One electron on the bare nuclei of C₃H₆O (SMILES C=C(C)O)

The 10 nuclei of C₃H₆O are fixed by this idealized Z-matrix, in bohr and degrees:
C1
C2 C1 2.55
C3 C2 2.85 C1 124
O4 C2 2.6 C1 122 C3 180
H5 C1 2.05 C2 122 C3 180
H6 C1 2.05 C2 121 C3 0
H7 C3 2.05 C2 110 C1 120
H8 C3 2.05 C2 110 C1 −120
H9 C3 2.05 C2 112 C1 0
H10 O4 1.85 C2 109 C1 0
One nonrelativistic electron in ℝ³ has H = −½Δ − Σ Zᵢ/rᵢ in atomic units. We enclose the deepest levels of this ion, C₃H₆O³¹⁺.

Bounds are rounded outwards (lower ones down, upper ones up). Percentages come from the printed numbers.

Near a nucleus Z, the other 9 attract by Φ + U₁ + U₂ + …, where the multipole Uₗ has the angular mean square (Mₗrˡ)²/(2l+1), so M₁ is the field. Its 1s level should be near e = −Z²/2 − Φ. Distances are shown rounded, but all sums use them unrounded.
C1: Φ = 6/2.55 + 6/4.77 + 8/4.50 + 2×1/2.05 + 2×1/6.08 + 1/5.05 + 1/4.57 ≈ 7.108, so e ≈ −25.108. The fields, 0.92 from C2, 0.39 from O4, 0.26 from C3, 0.24 from H5 and 5 more, combine to M₁ = 1.35; M₂ = 0.477 and M₃ = 0.211.
C2: Φ = 6/2.55 + 6/2.85 + 8/2.6 + 1/4.03 + 1/4.01 + 2×1/4.04 + 1/4.09 + 1/3.65 ≈ 9.046, so e ≈ −27.046. The fields, 1.2 from O4, 0.92 from C1, 0.74 from C3, 0.075 from H10 and 5 more, combine to M₁ = 0.348; M₂ = 0.593 and M₃ = 0.329.
C3: Φ = 6/4.77 + 6/2.85 + 8/4.57 + 1/6.65 + 1/5.23 + 3×1/2.05 + 1/6.16 ≈ 7.080, so e ≈ −25.080. The fields, 0.74 from C2, 0.38 from O4, 0.26 from C1, 0.24 from H7 and 5 more, combine to M₁ = 1.12; M₂ = 0.250 and M₃ = 0.205.
O4: Φ = 6/4.50 + 6/2.6 + 6/4.57 + 1/5.04 + 1/6.37 + 2×1/5.10 + 1/6.34 + 1/1.85 ≈ 6.398, so e ≈ −38.398. The fields, 0.89 from C2, 0.30 from C1, 0.29 from H10, 0.29 from C3 and 5 more, combine to M₁ = 1.42; M₂ = 0.415 and M₃ = 0.186.

Cutting space into disjoint balls and their exterior, with Neumann conditions, lowers every level. For a nucleus alone in a ball of radius d, the slopes of hydrogen's regular s and p solutions at Zd give floors, in units of Z²: O (d = 1) has its first two levels above −0.501×64 and −0.159×64; C (d = 0.9) has its first two levels above −0.504×36 and −0.183×36; H (d = 0.6) has no level under −2.557. In C2's ball the others attract by at most Σ Z/(distance − 0.9) ≈ 6/1.65 + 6/1.95 + 8/1.7 + 1/3.13 + 1/3.11 + 2×1/3.14 + 1/3.19 + 1/2.75, which rounds up to 13.4. The exterior's potential is harmonic, so it is lowest on some ball's surface. For each ball, here are that attraction, the floors under its first two levels, and the floor under the potential on its surface.
ball | others | first | second | surface
C1, C3 | 10.1 | −28.3 | −16.7 | −16.8
C2 | 13.4 | −31.6 | −20.0 | −20.1
O4 | 9.5 | −41.6 | −19.7 | −17.5
H10 (the worst H) | 11.9 | −14.5 | – | −13.6
So at most 4 levels lie under ρ = −20.1, set by C2's surface, and the ground energy is at least −41.6, against −512 for the united atom.

With that count, Temple's lower bound lies about σ²/(−20.1 − e) under the energy of a trial function with variance σ². A plain 1s has σ² ≈ M₁²/Z² + 9M₂²/2Z⁴ + 45M₃²/Z⁶. The factor 1 + Σ Uₗ(1/(lZ²) + r/((l+1)Z)), over l ≤ L, cancels those multipoles and gains about 9M₁²/4Z⁴ + 15M₂²/2Z⁶ + 525M₃²/8Z⁸.
C1: σ² ≈ 1.35²/36 + 0.477²/288 + 0.211²/1037 ≈ 0.051, and with every remainder bounded it is at most 0.052, costing 0.052/5.01 = 0.010. Polarizing gains 0.0032 + 3.7×10⁻⁵ + 1.7×10⁻⁶, and leaves σ² ≤ 0.0013, 0.00018, 0.00012 for L = 1, 2, 3.
C2: σ² ≈ 0.348²/36 + 0.593²/288 + 0.329²/1037 ≈ 0.0047, and with every remainder bounded it is at most 0.0048, costing 0.0048/6.95 = 0.00069. Polarizing gains 0.00021 + 5.7×10⁻⁵ + 4.2×10⁻⁶, and leaves σ² ≤ 0.0015, 0.00014, 1.1×10⁻⁵ for L = 1, 2, 3.
C3: σ² ≈ 1.12²/36 + 0.250²/288 + 0.205²/1037 ≈ 0.035, and with every remainder bounded it is at most 0.036, costing 0.036/4.98 = 0.0072. Polarizing gains 0.0022 + 1.0×10⁻⁵ + 1.6×10⁻⁶, and leaves σ² ≤ 0.00047, 0.00012, 5.9×10⁻⁵ for L = 1, 2, 3.
O4: σ² ≈ 1.42²/64 + 0.415²/910 + 0.186²/5825 ≈ 0.032, and with every remainder bounded it is at most 0.032, costing 0.032/18.3 = 0.0017. Polarizing gains 0.0011 + 4.9×10⁻⁶ + 1.4×10⁻⁷, and leaves σ² ≤ 0.00026, 1.9×10⁻⁵, 1.1×10⁻⁵ for L = 1, 2, 3.

Lehmann's method treats the 4 functions together: if (H−λ)(H−ρ) is negative on the span of m of them, m levels lie between λ and ρ. Terms between sites are bounded by Cauchy–Schwarz. This and Ritz's upper bounds take 0.5 s of interval arithmetic. The table has each level's enclosure without polarization, its widths before rounding as L grows, and the best enclosure.
level | near | L=0 | widths at L=1, 2, 3 | best | width/Φ
1 | O4 | [−38.3998, −38.3979] | 1×10⁻⁵, 9×10⁻⁷, 5×10⁻⁷ | [−38.3990934, −38.3990928] | 9×10⁻⁶%
2 | C2 | [−27.04702, −27.04632] | 0.0002, 2×10⁻⁵, 2×10⁻⁶ | [−27.046604, −27.046601] | 3×10⁻⁵%
3 | C1 | [−25.119, −25.107] | 0.0003, 3×10⁻⁵, 2×10⁻⁵ | [−25.11120, −25.11116] | 0.0006%
4 | C3 | [−25.0870, −25.0798] | 9×10⁻⁵, 2×10⁻⁵, 1×10⁻⁵ | [−25.08202, −25.08200] | 0.0003%

The C levels spread over at least 1.96, from C2 up to C3. To more digits C1's e is in [−25.1079541, −25.1079540], so level 3 lies between 0.00320 and 0.00325 below it. The balls' −41.6 was 8.3% too low.